Ising honeycomb fragment of seven spins with a staggered mode

With Pauli matrices X, Y, Z, and no cut-off on the quanta, whose energy is the unit,
H = h + a†a + gV(a + a†), g = 0.3,
h = X₁ + X₂ + X₃ + X₄ + X₅ + X₆ + X₇ + 0.5(Z₁Z₂ + Z₂Z₃ + Z₂Z₇ + Z₃Z₄ + Z₄Z₅ + Z₅Z₆ + Z₆Z₇),
V = Z₁ − Z₂ + Z₃ − Z₄ + Z₅ − Z₆ + Z₇.
Enclose the lowest energy E.

Bounds are rounded outwards (lower ones down, upper ones up). Gaps come from the printed numbers.

h has the lowest level −7.451. With |A|² = A†A, dropping |a + gV|² leaves h − 0.09V² ≥ −9.705, where
V² = 7 − 2(Z₁Z₂ − Z₁Z₃ + Z₁Z₄ − Z₁Z₅ + Z₁Z₆ − Z₁Z₇ + Z₂Z₃ − Z₂Z₄ + Z₂Z₅ − Z₂Z₆ + Z₂Z₇ + Z₃Z₄ − Z₃Z₅ + Z₃Z₆ − Z₃Z₇ + Z₄Z₅ − Z₄Z₆ + Z₄Z₇ + Z₅Z₆ − Z₅Z₇ + Z₆Z₇).
The bound ignores the commutators
C = [h, V] = −2i(Y₁ − Y₂ + Y₃ − Y₄ + Y₅ − Y₆ + Y₇),
D = [V, C] = −4(X₁ + X₂ + X₃ + X₄ + X₅ + X₆ + X₇),
C†C = 28 − 8(Y₁Y₂ − Y₁Y₃ + Y₁Y₄ − Y₁Y₅ + Y₁Y₆ − Y₁Y₇ + Y₂Y₃ − Y₂Y₄ + Y₂Y₅ − Y₂Y₆ + Y₂Y₇ + Y₃Y₄ − Y₃Y₅ + Y₃Y₆ − Y₃Y₇ + Y₄Y₅ − Y₄Y₆ + Y₄Y₇ + Y₅Y₆ − Y₅Y₇ + Y₆Y₇).

Eigenstates have ⟨[H, Va]⟩ = ⟨(C − V)a − gV²⟩ = 0. Adding cg times this and its adjoint turns the square into |a + g(1 − c)V − gcC|², and leaves h − g²[(1 + c²)V² − c(1 − c)D + c²C†C]. Its lowest level, a lower bound on E for any c, is at least −9.670 at c = 0.03, −9.653 at 0.05, −9.634 at 0.1, −9.650 at 0.15 and −9.703 at 0.2 (near the best of eleven values tried, 70 ms in all). For c = 0.1 the operator is
h − 0.0909V² + 0.0081D − 0.0009C†C = −0.6615 + 0.9676(X₁ + X₂ + X₃ + X₄ + X₅ + X₆ + X₇) + 0.0072(Y₁Y₂ − Y₁Y₃ + Y₁Y₄ − Y₁Y₅ + Y₁Y₆ − Y₁Y₇ + Y₂Y₃ − Y₂Y₄ + Y₂Y₅ − Y₂Y₆ + Y₂Y₇ + Y₃Y₄ − Y₃Y₅ + Y₃Y₆ − Y₃Y₇ + Y₄Y₅ − Y₄Y₆ + Y₄Y₇ + Y₅Y₆ − Y₅Y₇ + Y₆Y₇) + 0.6818(Z₁Z₂ + Z₂Z₃ + Z₂Z₇ + Z₃Z₄ + Z₄Z₅ + Z₅Z₆ + Z₆Z₇) − 0.1818(Z₁Z₃ − Z₁Z₄ + Z₁Z₅ − Z₁Z₆ + Z₁Z₇ + Z₂Z₄ − Z₂Z₅ + Z₂Z₆ + Z₃Z₅ − Z₃Z₆ + Z₃Z₇ + Z₄Z₆ − Z₄Z₇ + Z₅Z₇).

The adiabatic bound works with the coordinate q = (a + a†)/2 instead. The zero-point energy of an oscillator of frequency κ gives a†a ≥ (1 − κ²)q² − (1 − κ)/2, and what is left can be minimized at each q. The lowest level of h + 0.6qV is concave in q, so it lies above its chords, and its slope is at most 4.2 in size. At q = 0, ±0.4, …, ±2.8 it is at least −7.451, −8.059, −9.215, −10.552, −11.983, −13.47, −14.997, −16.551. With κ = 0.05 the worst piece is −6.035 − 3.7175q + 0.9975q² − 0.475, at q ≈ 1.863, so E ≥ −9.974. A finer and wider grid gives −9.969 at κ = 0.05, and a coherent state at q = 1.9 gives E ≤ −9.483.

Ritz gives −8.035 with 1 quantum, −8.491 with 2, −9.094 with 4, −9.479 with 8 and −9.5152079 with 16. From below, E ≥ x if every 128×128 pivot Fₙ = h + n − x − (n + 1)g²VFₙ₊₁⁻¹V is positive, where a completed square shows Fₙ ≥ n/2 for large n. With that and Ritz at 32 quanta, E is in [−9.5152126, −9.5152125] (0.7 s). Relative to the shift from h's level (≈ 2.06) the gaps are 9.2% (square), 5.8% (commutator) and 22% (adiabatic).

uncertified means | h | V² | D | C†C
lowest level at c = 0 | −6.40 | 36.72 | 15.37 | 16.57
at c = 0.1 | −6.29 | 37.94 | 14.54 | 18.13
Ritz state, with ⟨a†a⟩ ≈ 3.4 | −6.02 | 39.83 | 12.94 | 26.20

As g varies, with the lower bounds on the left:
g | square | commutator (c) | adiabatic (κ) | E | coherent state
0.075 | −7.529 | −7.511 (0.25) | −7.532 (0.85) | [−7.492, −7.491] | −7.450
0.15 | −7.804 | −7.741 (0.25) | −7.824 (0.45) | [−7.652, −7.651] | −7.472
0.225 | −8.436 | −8.347 (0.15) | −8.559 (0.15) | [−8.180, −8.179] | −8.097
0.3 | −9.705 | −9.634 (0.1) | −9.969 (0.05) | [−9.516, −9.515] | −9.483
0.45 | −14.459 | −14.416 (0.05) | −14.839 (0.05) | [−14.353, −14.352] | −14.338
0.6 | −21.802 | −21.772 (0.03) | −22.221 (0) | [−21.727, −21.726] | −21.709